The transverse-field Ising model on an elongated hexagonal pyramid, at Γ = 0.5

With Pauli matrices on 13 sites, H = C − Γ Σ Xᵢ and C = Σ J ZᵢZⱼ over 24 bonds:
J = 1 on the path 1–2–…–6, the path 7–8–…–12, 1–6, 1–7, 1–13, 2–8, 2–13, 3–9, 3–13, 4–10, 4–13, 5–11, 5–13, 6–12, 6–13, 7–12
Bound the lowest energy E₀.

Bounds are rounded outwards (lower ones down, upper ones up), and the values g(b) are rounded down before they are summed. Errors come from the printed bounds.

C is least, −18, in 4 configurations, such as {2,4,6,7,9,11} down, which frustrates 1–13, 3–13, 5–13. So −18 − 13×0.5 = −24.5 ≤ E₀ ≤ −18. Give each site half of its bonds' energy, of size at most ½Σ|J|. Xᵢ anticommutes with that, so E₀ ≥ −6×√(0.5² + 1.5²) − 6×√(0.5² + 2²) − √(0.5² + 3²) ≥ −24.898. That ignores frustration. Sharing out only 0.3C, and bounding the rest by C's minimum, E₀ ≥ −0.7×18 − 6×√(0.5² + 0.45²) − 6×√(0.5² + 0.6²) − √(0.5² + 0.9²) ≥ −22.352.

No off-diagonal element is positive, so E₀ ≥ min Hψ/ψ over configurations, for any ψ > 0 (Barta). Take ψ = r^(C/2) with r = 0.613. If flipping site i raises C by 2bᵢ, then Hψ/ψ = Σ g(bᵢ) with g(b) = −b/2 − 0.5×0.613ᵇ, which is at least −3.027 at b = 6, −2.071 at 4, −1.616 at 3, −1.188 at 2, −0.807 at 1, −0.5 at 0, −0.316 at −1, −0.331 at −2, −0.671 at −3, −1.542 at −4, −6.424 at −6. The worst configuration at 8 of the 19 values of C:
C | configurations | down spins of the worst | Hψ/ψ
−18 | 4 | {2,4,6,7,9,11} | 3g(4) + 6g(3) + 3g(2) + g(0) ≥ −19.973
−14 | 12 | {1,2,4,6,7,9,11} | g(4) + 5g(3) + 5g(2) + g(1) + g(−2) ≥ −17.229
−12 | 42 | {2,4,6,7,9} | 3g(4) + 3g(3) + 2g(2) + 2g(1) + 2g(0) + g(−3) ≥ −16.722
−4 | 1086 | {2,4,7,9} | 2g(4) + 3g(3) + g(2) + g(1) + g(0) + g(−1) + 2g(−2) + g(−3) + g(−4) ≥ −14.676
2 | 1224 | {3,7,8,10} | g(4) + 2g(3) + 2g(1) + 2g(0) + 2g(−1) + g(−2) + 3g(−4) ≥ −13.506
6 | 532 | {7,9,11} | 3g(3) + 3g(1) + 3g(−2) + 3g(−4) + g(−6) ≥ −19.312
8 | 360 | {7,8,9,11} | g(3) + 4g(1) + g(−1) + 4g(−2) + 2g(−4) + g(−6) ≥ −15.992
24 | 2 | {} | 6g(−3) + 6g(−4) + g(−6) ≥ −19.702
The other 11 values of C give at least −18.726, so Barta's bound is E₀ ≥ −19.973.

The eigenvector certifies −19.02796 ≤ E₀ ≤ −19.02795. It has mean X ≈ 0.24, and weight ≈ 0.91 on the 4 minima of C. Optimized Barta and Rayleigh bounds, with sizes counted after symmetry, and errors from that upper end relative to the 1.02795 that it gains below −18:
  log ψ ∝ C (1 parameter): −19.961 (91%) and −18.833 (19%)
  a weight per bond (4 parameters): −19.528 (49%) and −18.890 (13%)
  + ZᵢZⱼ at distance 2 (9 parameters, 0.1 s): −19.061 (3.2%) and −19.006 (2.1%)
  + all ZᵢZⱼ (12 parameters): −19.049 (2.0%) and −19.016 (1.2%)
  + any function of each bᵢ (19 parameters, 0.2 s): −19.0319 (0.38%) and −19.0250 (0.29%)
Minimizing ⟨H⟩ subject only to ⟨O†O⟩ ≥ 0 needs no enumeration. It gives −19.405 (37%; 39 moments) with O spanned by 1 and single Paulis, −19.190 (16%; 87 moments) with bond ZZ too and −19.0299 (0.19%; 583 moments, 1 s) with all bond strings.

The two simple lower bounds at other fields, each retuned, with wC shared out among the sites and the rest bounded by C's minimum:
Γ | w | anticommutation ≥ | r | Barta ≥ | E₀ ≤
0.25 | 0.15 | −20.18 | 0.53 | −18.75 | −18.38
1 | 0.6 | −26.71 | 0.713 | −23.48 | −21.12
3 | 1 | −46.01 | 0.8616 | −44.16 | −40.92
10 | 1 | −132.30 | 0.9525 | −131.77 | −130.58